Sharing the kinetic energy among the terms of the potential −2/r + r⁶

In the continuum in three dimensions, H = −∇² + V(r) (ħ = 1, mass ½), with V(r) = −2/r + r⁶. Bound the lowest level E for ℓ = 1, ℓ = 3 and ℓ = 5 by splitting H into two one-term problems. Errors, in brackets, are relative to the kinetic energy.

Bounds are rounded outwards (lower ones down, upper ones up), and the scaled levels ε are rounded down. Errors come from the printed numbers.

Give each term a share x of T = −∇². The lowest level of a sum is at least the sum of the lowest levels, which by scaling are 4ε/x for −2/r and x^(3/4) ε for r⁶. Each ε is the level for coefficients of unit size. It depends on λ, where the centrifugal term is (λ² − ¼)/r². For −1/r, ε = −1/(1 + 2λ)². Validated node counts bound ε from below in the other cases. The best shares make ⟨T⟩ equal in the pieces' own ground states. Next, λ²/r² can have its own shares y, so that a piece's kinetic part is proportional to x(−d²/dr² − 1/(4r²)) + yλ²/r², and its own λ is λ√(y/x). The best y make the pieces agree on ⟨1/r²⟩ too. Moments are uncertified, as is a piece's slack, which is its energy in the true state minus its lowest level. Errors are measured from the middle of the true level's interval.

For ℓ = 1, λ = 1.5, and the true level has 6.1221 < E < 6.1222, ⟨T⟩ ≈ 6.69 and ⟨1/r²⟩ ≈ 1.68. With ε = −0.0625 and 8.46549, equal shares give −0.500 + 5.034, or E ≥ 4.53 (24%), and ⟨T⟩ ≈ 1.00 and 7.55. Shares 0.193 and 0.807 give −1.295 + 7.208, or E ≥ 5.91 (3.2%), with ⟨T⟩ ≈ 6.71 and 6.70, and ⟨1/r²⟩ ≈ 2.24 and 1.59. With both kinds of share:
term | x | y | own λ | ε | level | ⟨1/r²⟩ | share of slack
−2/r | 0.054 | 0.278 | 3.4034 | −0.0164077 | −1.2154 | 1.69 | 92%
r⁶ | 0.946 | 0.722 | 1.3104 | 7.62075 | 7.3100 | 1.70 | 8%
This sums to E ≥ 6.094 (0.42%), so y removes 87% of the error. The radial function r exp(−½(r/b)²) has ⟨H⟩ ≈ 2.5/b² − 1.50451/b + 39.375b⁶. At b = 0.602 that is 6.898 − 2.499 + 1.874, so E ≤ 6.28 (2.4%). The radial function r exp(−½(r/b)^2.5) has ⟨H⟩ ≈ 3.78745/b² − 1.78703/b + 10.1361b⁶. At b = 0.752 that is 6.6975 − 2.3764 + 1.8331, so E ≤ 6.155 (0.49%).

For ℓ = 3, λ = 3.5, and the true level has 17.11450 < E < 17.11451, ⟨T⟩ ≈ 14.4 and ⟨1/r²⟩ ≈ 0.858. With ε = −0.015625 and 18.9027, equal shares give −0.13 + 11.24, or E ≥ 11.1 (42%), and ⟨T⟩ ≈ 0.250 and 16.9. Shares 0.0658 and 0.9342 give −0.950 + 17.962, or E ≥ 17.01 (0.73%), with ⟨T⟩ ≈ 14.4 and 14.4, and ⟨1/r²⟩ ≈ 1.03 and 0.851. With both kinds of share:
term | x | y | own λ | ε | level | ⟨1/r²⟩
−2/r | 0.012 | 0.0813 | 9.1101 | −0.00270699 | −0.90233 | 0.859
r⁶ | 0.988 | 0.9187 | 3.3750 | 18.1757 | 18.01187 | 0.859
This sums to E ≥ 17.1095 (0.035%), so y removes 95% of the error. The radial function r³ exp(−½(r/b)^2.7) has ⟨H⟩ ≈ 8.68689/b² − 1.3918/b + 20.61126b⁶. At b = 0.776 that is 14.4258 − 1.7936 + 4.5006, so E ≤ 17.133 (0.13%).

For ℓ = 5, λ = 5.5, and the true level has 30.15479 < E < 30.15480, ⟨T⟩ ≈ 24.0 and ⟨1/r²⟩ ≈ 0.638. With ε = −1/144 and 31.7192, equal shares give −0.06 + 18.86, or E ≥ 18.8 (47%), and ⟨T⟩ ≈ 0.111 and 28.3. Shares 0.034 and 0.966 give −0.8170 + 30.9069, or E ≥ 30.089 (0.27%), with ⟨T⟩ ≈ 24.0 and 24.0, and ⟨1/r²⟩ ≈ 0.728 and 0.636. With both kinds of share:
term | x | y | own λ | ε | level | ⟨1/r²⟩
−2/r | 0.0055 | 0.0394 | 14.721 | −0.00107912 | −0.78481 | 0.637
r⁶ | 0.9945 | 0.9606 | 5.4054 | 31.0659 | 30.93766 | 0.638
This sums to E ≥ 30.1528 (0.0083%), so y removes 97% of the error. The radial function r⁵ exp(−½(r/b)^2.7) has ⟨H⟩ ≈ 13.62061/b² − 1.18189/b + 42.3398b⁶. At b = 0.753 that is 24.0219 − 1.5696 + 7.7182, so E ≤ 30.171 (0.068%).